Free energy of a spin-1 Heisenberg cluster of six sites

Quantum spins a, b, c, d, e, f of size 1 have H = ΣJ S·S′ = a·b + a·c + d·e + d·f + 3 a·d. With ħ and Boltzmann's constant 1, bound F = −T ln Z at T = 3.

Bounds are rounded outwards (lower ones down, upper ones up), and the gaps between them come from the printed numbers.

There are 3⁶ = 729 states. With X = S(S + 1) = 2, the means mₙ of Hⁿ over them are m₁ = 0, m₂ = ΣJ²XX′/3 = (4×2² + 9×2²)/3 = 52/3 and, with no triangles, m₃ = −ΣJ³XX′/6 = −(4×2² + 27×2²)/6 = −62/3. Exact integer traces give the next ones as 5464/9, −16930/9, 265592/9, −3863846/27.

Adding angular momenta, a·(b + c) ≥ −3, 3 a·d ≥ −6 and d·(e + f) ≥ −3, so H ≥ −12. Parallel spins give the ceiling 7.

Z/729 is the mean over the spectrum of φ(x) = exp(−(1/3)x), whose derivatives alternate in sign. A Gauss, Radau or Lobatto rule replaces the spectrum by a few weighted nodes with the same first K moments. It fixes none, one or both of those two ends as nodes, and the others are the roots of an orthogonal polynomial. By Hermite's remainder it overestimates Z if it has a node at −12, and otherwise underestimates it.
K = 2: Radau gives (13/121) φ(−12) + (108/121) φ(13/9) ≈ 5.8659 + 0.5515, so F ≥ −25.353.
   Radau gives (147/199) φ(−52/21) + (52/199) φ(7) ≈ 1.6863 + 0.0253, so F ≤ −21.387.
K = 3: Lobatto gives 0.049732 φ(−12) + 0.7578 φ(−99/100) + 0.19243 φ(7) ≈ 2.715 + 1.054 + 0.019, so F ≥ −23.771.
   Gauss, from the roots of 78x² + 93x − 1352, gives 0.4291 φ(−4.802) + 0.5709 φ(3.610) ≈ 2.127 + 0.171, so F ≤ −22.271.
K = 4: Radau, from the roots of 13146x² − 7170x − 194867, gives 0.01849 φ(−12) + 0.4967 φ(−3.587) + 0.4848 φ(4.132) ≈ 1.010 + 1.642 + 0.122, so F ≥ −22.836.
   Radau, from the roots of 9363x² + 37815x − 96298, gives 0.3062 φ(−5.809) + 0.5886 φ(1.770) + 0.1052 φ(7) ≈ 2.123 + 0.326 + 0.010, so F ≤ −22.474.
K = 5: Lobatto, from the roots of x² + 2.1962x − 12.109, gives 0.0095597 φ(−12) + 0.379644 φ(−4.74705) + 0.5301 φ(2.551) + 0.08065 φ(7) ≈ 0.5219 + 1.8475 + 0.2265 + 0.0078, so F ≥ −22.646.
   Gauss, from the roots of x³ + 2.8332x² − 31.648x − 28.442, gives 0.1877 φ(−6.848) + 0.4666 φ(−0.8532) + 0.3457 φ(4.868) ≈ 1.840 + 0.620 + 0.068, so F ≤ −22.557.
K = 6: Radau, from the roots of x³ + 0.548581x² − 30.4016x + 5.42353, gives 0.004484 φ(−12) + 0.25929 φ(−5.8778) + 0.44534 φ(0.17916) + 0.2909 φ(5.150) ≈ 0.245 + 1.839 + 0.420 + 0.052, so F ≥ −22.591.
   Radau, from the roots of x³ + 6.23238x² − 17.9190x − 63.4023, gives 0.12631 φ(−7.4945) + 0.40016 φ(−2.3452) + 0.42139 φ(3.6073) + 0.052136 φ(7) ≈ 1.536 + 0.874 + 0.127 + 0.005, so F ≤ −22.573.

Twenty traces took 0.2 s. Gaps are relative to −T ln 729 − F, which is 2.80 at the last row's midpoint.
K | F ≥ | F ≤ | gap
6 | −22.591 | −22.573 | 0.64%
7 | −22.5796 | −22.5769 | 0.096%
8 | −22.57782 | −22.57745 | 0.013%
9 | −22.577600 | −22.577548 | 0.0019%
10 | −22.5775691 | −22.5775622 | 0.00025%
11 | −22.57756449 | −22.57756376 | 2.6×10⁻⁵%
For the lower bound at K = 6, the bond-by-bond floor −14 gives −22.597, and the floor −9.43 from a certified diagonalization gives −22.584.

Lieb's coherent-state bounds put Z/729 between those of classical spins of lengths S and S + 1. On this tree they are products of sinh(u)/u over bonds, where u is |J|/T times the two lengths. The shorter spins have u = 1/3 (×4), 1 and the longer ones 4/3 (×4), 4, so −28.91 ≤ F ≤ −20.48.

The susceptibility has χT = tr M²e^(−H/T)/Z, with M = ΣSᶻ. The same rules bound that trace, on the spectrum weighted by M², and it is divided by the opposite bound on Z. The mean of M² over all states is ΣX/3 = 4, that of M²H is (2/9)ΣJXX′ = 56/9, and higher powers of H give 2164/27, 168, 72916/27, 36136/9. With K = 12:
T | F ≥ | F ≤ | χT ≥ | χT ≤
12 | −79.839 | −79.838 | 3.525 | 3.526
6 | −41.028 | −41.027 | 3.152 | 3.153
3 | −22.578 | −22.577 | 2.682 | 2.683
3/2 | −14.494 | −14.492 | 2.231 | 2.233
3/4 | −11.27 | −11.23 | 1.64 | 1.77